A Delsarte–Yudin test of the axes through the 2-element subsets of 8 objects as a ground state of −ln r on ℝP⁶

N = 28 undirected axes in ℝ⁷ act as classical particles. Two at an angle θ have the distance r = sin θ. The energy E sums −ln r over all 378 pairs, and E₀ is its minimum. The candidate is the axes through the vectors in ℝ⁸ with 2 entries 6 and 6 entries −2, normalized, in the hyperplane of zero sum.

Bounds are rounded outwards (lower ones down, upper ones up).

Each has squared length 96. Moving j of the positive entries, in C(2, j) C(6, j) ways, lowers the dot product by 64j, so the inner product of the unit vectors is 1 − (2/3)j. For axes these inner products are squared.

With t = cos²θ, a pair has f(t) = −½ ln(1 − t). The zonal polynomials of ℝP⁶ are P₁ = (7t − 1)/6, P₂ = (33t² − 18t + 1)/16, P₃ = (143t³ − 143t² + 33t − 1)/32, … Decimals are calculated from unrounded values, and then rounded.
t | partners n | f | P₁ | P₂ | P₃
1/9 | 27 | 0.05889152 | −1/27 | −1/27 | 25/729
So E/N = ½ Σ n f = 0.7950355. The candidate's structure factors S_k = 1 + Σ n P_k are S₁ = 0, S₂ = 0, S₃ = 52/27, so it's a 2-design. Any configuration's S_k are sums of squares, and for h = Σ c_k P_k,
2E/N = 28c₀ − h(1) + Σ n (f − h) + Σ_(k≥1) c_k S_k.
A bound needs h ≤ f and c₁, c₂, … ≥ 0.

Equality needs h to touch f at the candidate's value of t, tangentially. That takes degree 1, which the design's strength covers. At t = 1/9, f = 0.05889152 and f′ = 0.5625, so the tangent is h = 0.07674866 + 0.4821429 P₁. The slack f − h = (t − 1/9)² f⁽²⁾(ξ)/2 is nonnegative, like every derivative of f.

Hence E₀/N ≥ (28c₀ − h(1))/2 ≈ (28 × 0.07674866 − 0.558892)/2. Both slack sums vanish exactly on the candidate, so it is a ground state, and 0.795035 ≤ E₀/N ≤ 0.795036. Newton's products have no negative coefficient on P₁, P₂, …, so the proof works for every f with nonnegative derivatives: the candidate is universally optimal in Cohn and Kumar's sense.